An expectation value from energy bounds for a linear rotor in an axial field

(a) A linear rotor has H = L² + V with V = cos²θ − 16 cos⁴θ, in units of its rotational constant. E₀ is its lowest energy. Enclose ⟨cos²θ⟩₀, the average in the eigenstate of energy E₀.
(b) As in (a), with V = 2 cos²θ − 16 cos⁴θ.
(c) As in (a), with V = 10 cos²θ − 16 cos⁴θ.

Bounds are rounded outwards (lower ones down, upper ones up). Gaps and percentages come from the rounded numbers as printed.

(a) The ground state has no node, so work among functions of θ alone. Here ∇²ψ = ψ″ + ψ′ cot θ, with weight sin θ. With c = cos θ ∈ [−1, 1], V = c² − 16c⁴.

If H + λO ≥ e, then E₀ + λ⟨O⟩₀ ≥ e. With an upper bound on E₀, each sign of λ bounds ⟨O⟩₀ from one side. Here O = c². Take ψ = 1 + 3c²/4 + 33c⁴/4, so that ψ′ = (−33c³ − 3c/2) sin θ. Averaging over the normalized measure, ⟨cⁿ⁺²⟩/⟨cⁿ⟩ = (n + 1)/(n + 3) and odd moments vanish, so ⟨c²⟩ = 1/3, ⟨c⁴⟩ = 1/5, ⟨c⁶⟩ = 1/7, ⟨c⁸⟩ = 1/9, ⟨c¹⁰⟩ = 1/11 and ⟨c¹²⟩ = 1/13. Then
  norm = ⟨1089c⁸/16 + 99c⁶/8 + 273c⁴/16 + 3c²/2 + 1⟩ = 121/16 + 99/56 + 273/80 + 1/2 + 1 = 997/70
  kinetic = ⟨−1089c⁸ + 990c⁶ + 387c⁴/4 + 9c²/4⟩ = −121 + 990/7 + 387/20 + 3/4 = 2837/70
  potential = ⟨−1089c¹² − 2079c¹⁰/16 − 2085c⁸/8 − 111c⁶/16 − 29c⁴/2 + c²⟩ = −1089/13 − 189/16 − 695/24 − 111/112 − 29/10 + 1/3 = −116569/910
and E₀ ≤ (2837/70 − 116569/910)/(997/70) < −6.148. That decimal is used below.

For real W(θ), integrating ‖ψ′ + Wψ‖² by parts gives H = A†A + U, with A = d/dθ + W and U = V + div W − W², where div W = W′ + W cot θ. As A†A ≥ 0, H ≥ inf U, and a number lies under U if the difference can be written with no negative term.

With λ = 2, V becomes 3c² − 16c⁴. For W = (17c/4 − c³/8) sin θ,
  div W = −5c⁴/8 + 105c²/8 − 17/4 and W² = −c⁸/64 + 69c⁶/64 − 153c⁴/8 + 289c²/16
  U = c⁸/64 − 69c⁶/64 + 5c⁴/2 − 31c²/16 − 17/4
  U + 19/4 = c⁸/64 − 69c⁶/64 + 5c⁴/2 − 31c²/16 + 1/2 = (1 − c²)[(529/512)(c² − 16/23)² + c⁴(15/512 − c²/64)] ≥ 0
so H + 2O ≥ −19/4 = −4.75. Hence ⟨O⟩₀ ≥ (−19/4 + 6.148)/2 = 699/1000 = 0.699.

With λ = −6, V becomes −16c⁴ − 5c². For W = (6c − c³) sin θ,
  div W = −5c⁴ + 21c² − 6 and W² = −c⁸ + 13c⁶ − 48c⁴ + 36c²
  U = c⁸ − 13c⁶ + 27c⁴ − 20c² − 6
  U + 11 = c⁸ − 13c⁶ + 27c⁴ − 20c² + 5 = (1 − c²)[(c² − 2/3)²(119/12 − c²) + (3/4)(c² − 8/9)²] ≥ 0
so H − 6O ≥ −11. Hence ⟨O⟩₀ ≤ (−11 + 6.148)/(−6) = 1213/1500 < 0.809.

So 0.699 ≤ ⟨cos²θ⟩₀ ≤ 0.809, a gap of 48% of the observable's standard deviation (0.230). Numerically (uncertified) ⟨cos²θ⟩₀ ≈ 0.7501. On the same scale the lower bound misses it by 22%, and the upper by 26%.

(b) With c = cos θ ∈ [−1, 1], V = 2c² − 16c⁴.

Take ψ = 1 + c²/2 + 13c⁴/2, so that ψ′ = (−26c³ − c) sin θ. Averaging over the normalized measure, ⟨cⁿ⁺²⟩/⟨cⁿ⟩ = (n + 1)/(n + 3) and odd moments vanish, so ⟨c²⟩ = 1/3, ⟨c⁴⟩ = 1/5, ⟨c⁶⟩ = 1/7, ⟨c⁸⟩ = 1/9, ⟨c¹⁰⟩ = 1/11 and ⟨c¹²⟩ = 1/13. Then
  norm = ⟨169c⁸/4 + 13c⁶/2 + 53c⁴/4 + c² + 1⟩ = 169/36 + 13/14 + 53/20 + 1/3 + 1 = 3026/315
  kinetic = ⟨−676c⁸ + 624c⁶ + 51c⁴ + c²⟩ = −676/9 + 624/7 + 51/5 + 1/3 = 7738/315
  potential = ⟨−676c¹² − 39c¹⁰/2 − 199c⁸ + 21c⁶/2 − 14c⁴ + 2c²⟩ = −52 − 39/22 − 199/9 + 3/2 − 14/5 + 2/3 = −37876/495
and E₀ ≤ (7738/315 − 37876/495)/(3026/315) < −5.408. That decimal is used below.

With λ = 2, V becomes 4c² − 16c⁴. For W = 4c sin θ,
  div W = 12c² − 4 and W² = 16c² − 16c⁴
  U = −4
so H + 2O ≥ −4. Hence ⟨O⟩₀ ≥ (−4 + 5.408)/2 = 88/125 = 0.704.

With λ = −5, V becomes −16c⁴ − 3c². For W = (28c/5 − 4c³/5) sin θ,
  div W = −4c⁴ + 96c²/5 − 28/5 and W² = −16c⁸/25 + 48c⁶/5 − 1008c⁴/25 + 784c²/25
  U = 16c⁸/25 − 48c⁶/5 + 508c⁴/25 − 379c²/25 − 28/5
  U + 47/5 = (1 − c²)[(c² − 2/3)²(533/75 − 16c²/25) + (c² − 4/5)² + 1/675] ≥ 0
so H − 5O ≥ −47/5 = −9.4. Hence ⟨O⟩₀ ≤ (−47/5 + 5.408)/(−5) = 499/625 < 0.799.

So 0.704 ≤ ⟨cos²θ⟩₀ ≤ 0.799, a gap of 40% of the observable's standard deviation (0.240). Numerically (uncertified) ⟨cos²θ⟩₀ ≈ 0.7374. On the same scale the lower bound misses it by 14%, and the upper by 26%.

(c) With c = cos θ ∈ [−1, 1], V = 10c² − 16c⁴.

Take ψ = 1 + 7c⁴/5, so that ψ′ = −(28c³/5) sin θ. Averaging over the normalized measure, ⟨cⁿ⁺²⟩/⟨cⁿ⟩ = (n + 1)/(n + 3) and odd moments vanish, so ⟨c²⟩ = 1/3, ⟨c⁴⟩ = 1/5, ⟨c⁶⟩ = 1/7, ⟨c⁸⟩ = 1/9, ⟨c¹⁰⟩ = 1/11 and ⟨c¹²⟩ = 1/13. Then
  norm = ⟨49c⁸/25 + 14c⁴/5 + 1⟩ = 49/225 + 14/25 + 1 = 16/9
  kinetic = ⟨−784c⁸/25 + 784c⁶/25⟩ = −784/225 + 112/25 = 224/225
  potential = ⟨−784c¹²/25 + 98c¹⁰/5 − 224c⁸/5 + 28c⁶ − 16c⁴ + 10c²⟩ = −784/325 + 98/55 − 224/45 + 4 − 16/5 + 10/3 = −47456/32175
and E₀ ≤ (224/225 − 47456/32175)/(16/9) = −964/3575 < −0.269. That decimal is used below.

With λ = 3, V becomes 13c² − 16c⁴. For W = (10c³/3 − c) sin θ,
  div W = 50c⁴/3 − 13c² + 1 and W² = −100c⁸/9 + 160c⁶/9 − 23c⁴/3 + c²
  U = 100c⁸/9 − 160c⁶/9 + 25c⁴/3 − c² + 1
  U − 47/50 = 100c⁸/9 − 160c⁶/9 + 25c⁴/3 − c² + 3/50 = (100/9)(c⁴ − 4c²/5 + 1/20)² + (1/9)(c² − 1/2)² + 1/225 ≥ 0
so H + 3O ≥ 47/50 = 0.94. Hence ⟨O⟩₀ ≥ (47/50 + 0.269)/3 = 403/1000 = 0.403.

With λ = −6, V becomes 4c² − 16c⁴. For W = 4c sin θ,
  div W = 12c² − 4 and W² = 16c² − 16c⁴
  U = −4
so H − 6O ≥ −4. Hence ⟨O⟩₀ ≤ (−4 + 0.269)/(−6) = 3731/6000 < 0.622.

So 0.403 ≤ ⟨cos²θ⟩₀ ≤ 0.622, a gap of 66% of the observable's standard deviation (0.333). Numerically (uncertified) ⟨cos²θ⟩₀ ≈ 0.5089. On the same scale the lower bound misses it by 32%, and the upper by 34%.